Solvable potentials from below for a Morse-like well

(a) A particle on the line has H = −d²/dx² + V with V = (1/4)e^(−4x) − 2e^(−2x) − 10e^(−x) (ħ²/2m = 1). E₀ < E₁ < … are its levels. Bound the first levels from below, each by its own solvable potential, and enclose the spacing E₁ − E₀.
(b) As in (a), with V = (1/4)e^(−4x) − 2e^(−2x) − 16e^(−x).

Bounds are rounded outwards (lower ones down, upper ones up). Percentages and bounds on E₁ − E₀ come from the rounded numbers as printed.

(a) Put y = e^(−x) > 0, so that y′ = −y and V = y⁴/4 − 2y² − 10y.

By the min–max principle, V ≥ V₀ + C everywhere puts each level at least C above the matching level of V₀. The best V₀ can differ for each n.

Level n = 0. The Morse potential V₀ = 4y² − 62y/3 has levels eₙ = −(14/3 − n)² for n < 14/3, and a continuum from 0. Since
  V − V₀ + 2 = y⁴/4 − 6y² + 32y/3 + 2 = y(y − 29/10)²(y/4 + 29/20) + (123/400)(y − 5/2)² + 29y/3000 + 5/64 ≥ 0
min–max gives E₀ ≥ −196/9 − 2 = −214/9.

Level n = 1. With the same comparison to V₀ = 4y² − 62y/3, min–max gives E₁ ≥ −121/9 − 2 = −139/9.

Level n = 2. The Morse potential V₀ = 4y² − 21y has levels eₙ = −(19/4 − n)² for n < 19/4, and a continuum from 0. Since
  V − V₀ + 69/64 = y⁴/4 − 6y² + 11y + 69/64 = (y − 23/8)²(y²/4 + 23y/16 + 633/5888) + (135/1472)(y − 23/16)² ≥ 0
min–max gives E₂ ≥ −121/16 − 69/64 = −553/64.

Upper bounds. The eigenvalues of H on any two-dimensional subspace, its Ritz values, lie above E₀ and E₁ in turn. Take φ = y^(9/2) e^(−5y/2) and the orthogonal χ = (y − 9/5)φ. Matrix elements are taken as (g, Hh) = ∫(g′h′ + Vgh). Averaging over the normalized φ², ⟨yⁿ⁺¹⟩/⟨yⁿ⟩ = (n + 9)/5, so ⟨y⟩ = 9/5, ⟨y²⟩ = 18/5, ⟨y³⟩ = 198/25, ⟨y⁴⟩ = 2376/125, ⟨y⁵⟩ = 30888/625 and ⟨y⁶⟩ = 432432/3125. Then
  (φ, Hφ) = ⟨y⁴/4 + 17y²/4 − 65y/2 + 81/4⟩ = 594/125 + 153/10 − 117/2 + 81/4 = −9099/500
  (φ, Hχ) = ⟨y⁵/4 − 9y⁴/20 + 17y³/4 − 853y²/20 + 333y/4 − 729/20⟩ = 7722/625 − 5346/625 + 1683/50 − 7677/50 + 2997/20 − 729/20 = −1674/625
  (χ, Hχ) = ⟨y⁶/4 − 9y⁵/10 + 253y⁴/50 − 264y³/5 + 8501y²/50 − 972y/5 + 6561/100⟩ = 108108/3125 − 138996/3125 + 300564/3125 − 52272/125 + 76509/125 − 8748/25 + 6561/100 = −51471/12500
  ‖χ‖² = ⟨y² − 18y/5 + 81/25⟩ = 18/5 − 162/25 + 81/25 = 9/25
The Ritz values solve (E + 9099/500)(E + 5719/500) = 311364/15625, so E₀ ≤ −7409/500 − √((169/50)² + 311364/15625) < −20.4 and E₁ ≤ −7409/500 + √((169/50)² + 311364/15625) < −9.2.

So −23.8 ≤ E₀ ≤ −20.4 and −15.5 ≤ E₁ ≤ −9.2, which gives 4.9 ≤ E₁ − E₀ ≤ 14.6. Numerically (not certified) the levels are −20.58, −9.44 and −3.12, so the lower bounds −23.8, −15.5 and −8.7 miss by 29%, 54% and 50% of the first spacing.

(b) Put y = e^(−x) > 0, so that y′ = −y and V = y⁴/4 − 2y² − 16y.

Level n = 0. The Morse potential V₀ = 81y²/16 − 117y/4 has levels eₙ = −(6 − n)² for n < 6, and a continuum from 0. Since
  V − V₀ + 23/6 = y⁴/4 − 113y²/16 + 53y/4 + 23/6 = y(y − 19/6)²(y/4 + 19/12) + (11/24)(y − 23/8)² + 7y/864 + 23/512 ≥ 0
min–max gives E₀ ≥ −36 − 23/6 = −239/6.

Level n = 1. The Morse potential V₀ = 49y²/9 − 287y/9 has levels eₙ = −(19/3 − n)² for n < 19/3, and a continuum from 0. Since
  V − V₀ = y⁴/4 − 67y²/9 + 143y/9 = (1/4)y²(y − 3)² + (3/2)y(y − 349/108)² + 1751y/7776 ≥ 0
min–max gives E₁ ≥ −256/9.

Level n = 2. With the same comparison to V₀ = 49y²/9 − 287y/9, min–max gives E₂ ≥ −169/9.

Upper bounds. Take φ = y^(13/2) e^(−3y) and the orthogonal χ = (y − 13/6)φ. Averaging over the normalized φ², ⟨yⁿ⁺¹⟩/⟨yⁿ⟩ = (n + 13)/6, so ⟨y⟩ = 13/6, ⟨y²⟩ = 91/18, ⟨y³⟩ = 455/36, ⟨y⁴⟩ = 910/27, ⟨y⁵⟩ = 7735/81 and ⟨y⁶⟩ = 7735/27. Then
  (φ, Hφ) = ⟨y⁴/4 + 7y² − 55y + 169/4⟩ = 455/54 + 637/18 − 715/6 + 169/4 = −3575/108
  (φ, Hχ) = ⟨y⁵/4 − 13y⁴/24 + 7y³ − 439y²/6 + 2015y/12 − 2197/24⟩ = 7735/324 − 5915/324 + 3185/36 − 39949/108 + 26195/72 − 2197/24 = −286/81
  (χ, Hχ) = ⟨y⁶/4 − 13y⁵/12 + 1177y⁴/144 − 274y³/3 + 3064y²/9 − 4225y/9 + 28561/144⟩ = 7735/108 − 100555/972 + 535535/1944 − 62335/54 + 139412/81 − 54925/54 + 28561/144 = −10829/1296
  ‖χ‖² = ⟨y² − 13y/3 + 169/36⟩ = 91/18 − 169/18 + 169/36 = 13/36
The Ritz values solve (E + 3575/108)(E + 833/36) = 25168/729, so E₀ ≤ −3037/108 − √((269/54)² + 25168/729) < −35.8 and E₁ ≤ −3037/108 + √((269/54)² + 25168/729) < −20.4.

So −39.9 ≤ E₀ ≤ −35.8 and −28.5 ≤ E₁ ≤ −20.4, which gives 7.3 ≤ E₁ − E₀ ≤ 19.5. Numerically (not certified) the levels are −35.98, −20.67 and −10.28, so the lower bounds −39.9, −28.5 and −18.8 miss by 26%, 51% and 56% of the first spacing.